Stark shift of thietane 1,1-dioxide at 8 kV/cm

Treat thietane 1,1-dioxide (SMILES O=S1(=O)CCC1), in one puckered conformation, as a rigid rotor with principal axes a, b and c, ignoring nuclear spin and any torsion or inversion (whose tunnelling can average away a component of a real dipole). Its calculated dipole (B3LYP/def2-SVPD) is 5.09 D along the a axis and 0.52 D along the b axis. With no angular momentum about the field, a state is a function of the field's direction n = (x, y, z) in the frame (a, b, c). In GHz, with its rounded rotational constants, a coupling of 0.5034 per D·kV/cm and L = −i n×∇ on the unit sphere,

H = 4.87 L_x² + 2.77 L_y² + 2.62 L_z² − 20.5x − 2.1y.

Bound its lowest eigenvalue E, and how well 8 kV/cm orients the dipole. All claims are about this model, not about experiment.

Bounds, including derived ones and any figure marked "at least", are rounded outwards (lower ones down, upper ones up), and the field term's minimum is rounded down. Gaps and percentages come from the printed bounds.

The field term alone gives E ≥ −20.6073. To use the kinetic energy, take Barta's bound E ≥ min Hψ/ψ with ψ = exp(k·n). The linear part of this local energy is (5.39k_x − 20.5)x + (7.49k_y − 2.1)y, when k_z = 0, and the rest is −4.87(n×k)_x² − 2.77(n×k)_y² − 2.62(n×k)_z². Cancelling the linear part, with k ≈ (3.8, 0.28, 0), proves E ≥ −40.5, worse than before. The better choice k = (1.66, 0.14, 0) has

Hψ/ψ ≈ −11.5526x − 1.0514y − 0.0514x² + 1.2178xy − 7.2197y² − 7.7285z².

Add 7.729(x² + y² + z² − 1), which is zero, and complete the squares:

7.678(x + 0.07931y − 0.7524)² + 0.461(y − 0.1466)² + 0.000536z² − 12.0847.

Done in exact fractions, this gives E ≥ −12.085.

From above, k = (1.9, 0.16, 0) has |⟨n⟩| = coth 2|k| − 1/(2|k|) = 0.7387451, with |k| = 1.906725, and energy (0.7387451/1.906725)(2.695·1.9² + 3.745·0.16² − 20.5·1.9 − 2.1·0.16). Hence E ≤ −11.414.

For a convergent ladder, keep the spherical harmonics up to J, and within the rest replace the field term by its minimum, about −20.6073. That lowers H and leaves only shell J + 1 coupled; higher shells lie above 2.62(J + 2)(J + 3) − 20.6073. At J = 0 the coupled levels solve E = −20.5²/[3(−15.22 − E)] − 2.1²/[3(−13.12 − E)], the rest of shell 1 lies at −12.97, and the bound is the least of all these.

J | lower | Ritz (upper) | gap/|E| | time
0 | −22 | 0 | 192% | 4 ms
1 | −14.9 | −9.4 | 48% | 4 ms
2 | −11.64 | −11.27 | 3.2% | 5 ms
3 | −11.462 | −11.450 | 0.10% | 6 ms
4 | −11.45831 | −11.45812 | 0.0017% | 7 ms
5 | −11.458267 | −11.458265 | 1.7×10⁻⁵% | 8 ms
6 | −11.458267 | −11.458266 | 8.7×10⁻⁶% | 10 ms

So the exponentials miss E by 5.5% from below and 0.39% from above, and the ladder passes them at J = 2 and J = 3. Second-order perturbation theory, −(20.5²/5.39 + 2.1²/7.49)/3 = −26.2, is too low by at least 14. Harmonic libration about the field, with quanta 10.39 and 10.73, gives half their sum less 20.6073, or −10.05, too high by at least 1.4. Taken alone, the dipole along a gives [−11.392, −11.391] and the dipole along b gives [−0.19270, −0.19269]; their sum is too low by at least 0.12.

E is concave in the field, and its slope against the relative field is −√(20.5² + 2.1²)⟨cos⟩, for the angle between dipole and field. At 7.92 and 8.08 kV/cm it is at least −11.3055 and −11.61131, against at most −11.45826 midway. So (−11.3055 + 11.45826)/0.01 ≤ √(20.5² + 2.1²)⟨cos⟩ ≤ (−11.45826 + 11.61131)/0.01, and for thietane 1,1-dioxide ⟨cos⟩ lies in [0.7412, 0.7427]. The last Ritz state has ⟨n⟩ = (0.739, 0.063, 0), uncertified, for a dipole along (0.995, 0.102, 0). The next eigenvalue of this H, 5.39 above E without a field, lies in [1.258001, 1.258002] by the last row's matrices, which is 12.7162 to 12.7163 above it.

Gaps and ratios use the printed bounds unless stated. Intermediate decimals and uncertified values are each rounded from full precision. The comparisons with E use the table's best bounds, which are tighter than the worked exponentials'.